How much charge puts FH⁹⁺'s 1sσ level at −50?

An electron in ℝ³ has H = −½Δ − λ(9/r_A + 1/r_B) in atomic units, with A and B fixed 0.5 apart. 1sσ is the lowest level with axial angular momentum 0. We enclose the coupling λ at which its energy is −50.

Bounds are rounded outwards (lower ones down, upper ones up), and the denominator ⟨P·WP⟩ is rounded down. Gaps come from the printed bounds.

Put ξ = (r_A+r_B)/0.5, η = (r_B−r_A)/0.5 and ψ = e^(−2.5ξ)P(ξ,η). Times 2r_Ar_B, the equation becomes LP = λWP, with W = 5ξ + 4η ≥ 1 and
LP = −(ξ²−1)(P_ξξ − 5P_ξ) − 2ξ(P_ξ − 2.5P) − (1−η²)(P_ηη − 6.25P) + 2ηP_η.
L is symmetric for the weight e^(−5ξ), under which ξ and η are independent, with ⟨ξ⟩ = 6/5, ⟨ξ²⟩ = 37/25, ⟨η²⟩ = 1/3, ⟨η⁴⟩ = 1/5, ⟨η⁶⟩ = 1/7, ⟨η⁸⟩ = 1/9, ⟨η¹⁰⟩ = 1/11 and ⟨η¹²⟩ = 1/13.

λ is the lowest eigenvalue of this problem, and Temple's bound needs a floor ρ under the second. The values of 1/λ are the eigenvalues of the attraction relative to −½Δ + 50. For one charge Z they are (1/10)Z times 1 (once), 1/2, 1/3, …, from hydrogen's levels at m = 0. By Weyl's inequality, the sum's second is at most A's second plus B's first. So 1/λ₂ ≤ (9/10)(1/2) + (1/10)(1), and ρ = 20/11 will do. Adding the two top ones already gives λ ≥ 1.

L acts as
L(1) = 6.25 + 5ξ − 6.25η²,
L(η) = 8.25η + 5ξη − 6.25η³,
L(η²) = −2 + 12.25η² + 5ξη² − 6.25η⁴,
L(η³) = −6η + 18.25η³ + 5ξη³ − 6.25η⁵,
L(η⁴) = −12η² + 26.25η⁴ + 5ξη⁴ − 6.25η⁶,
so P = 2 + 5η + 6η² + 5η³ + 2η⁴ has LP = 0.5 + 10ξ + 11.25η + 25ξη + 37η² + 30ξη² + 60η³ + 25ξη³ + 15η⁴ + 10ξη⁴ − 31.25η⁵ − 12.5η⁶ and WP = 10ξ + 8η + 25ξη + 20η² + 30ξη² + 24η³ + 25ξη³ + 20η⁴ + 10ξη⁴ + 8η⁵.
Then ⟨P·LP⟩/⟨P·WP⟩ ≈ 462.492/424.736, the mean, is between 1.0888 and 1.0889, so λ ≤ 1.0889. The residual f = LP − 1.09WP is
0.5 − 0.9ξ + 2.53η − 2.25ξη + 15.2η² − 2.7ξη² + 33.84η³ − 2.25ξη³ − 6.8η⁴ − 0.9ξη⁴ − 39.97η⁵ − 12.5η⁶.
Averaged over η, f² is about 24.98 − 22.21ξ + 9.432ξ², and its exact coefficients give ⟨f²⟩ ≤ 12.3. The variance is at most ⟨f²/W⟩/⟨P·WP⟩, and W ≥ 1 puts that under 12.3/(1×424.736) ≤ 0.0290. Temple's bound, mean − variance/(ρ − mean), is λ ≥ 1.0888 − 0.0290/(20/11 − 1.0889) ≥ 1.049.

Goerisch's device recovers what W ≥ 1 wastes: for any polynomial w, ⟨f²/W⟩ ≤ 2⟨fw⟩ − ⟨Ww²⟩ + ⟨(f−Ww)²⟩/1. From 12.3 at w = 0, the best w of degrees (0,1) in ξ and η gives 12.3 (λ ≥ 1.0490), (1,2) gives 8.27 (λ ≥ 1.0621), (1,4) gives 2.23 (λ ≥ 1.0816), (2,6) gives 1.54 (λ ≥ 1.0838) and (4,8) gives 1.54 (λ ≥ 1.0838).

At w = 0, dropping any term but the 2 from 2 + 5η + 6η² + 5η³ + 2η⁴ leaves only λ ≤ 1.22 without 5η, only λ ≤ 1.23 without 6η², [0.24, 1.15] without 5η³ and [0.90, 1.10] without 2η⁴.

Lehmann's method maximizes Temple's bound over all P of given degrees in ξ and η, still with ρ = 20/11. The small w has the same degrees as P, and the large w, which the gap refers to, one more in ξ and two more in η. Each row raises whichever degree turns out to help more.
degrees | λ ≥ (small w) | λ ≥ (large w) | λ ≤ | gap/λ | time
(0,0) | none | none | 1.695 | – | 2 ms
(0,1) | none | 0.903 | 1.243 | 31% | 3 ms
(0,2) | 0.953 | 1.051 | 1.118 | 6.2% | 4 ms
(0,3) | 1.060 | 1.077 | 1.091 | 1.3% | 6 ms
(0,4) | 1.0811 | 1.0850 | 1.0871 | 0.19% | 10 ms
(0,5) | 1.08516 | 1.08642 | 1.08673 | 0.029% | 10 ms
(0,6) | 1.08558 | 1.08656 | 1.08672 | 0.015% | 10 ms
(1,6) | 1.086595 | 1.086630 | 1.086643 | 0.0012% | 50 ms
(1,7) | 1.0866162 | 1.0866383 | 1.0866422 | 0.00036% | 60 ms

By scaling, charges 9 and 1 at the distance 0.5λ have the energy (−50)/λ². By the virial theorem, distance times energy falls as they part, so FH⁹⁺ at 0.5 has 1sσ above (−50)/1.086638 ≥ −46.02.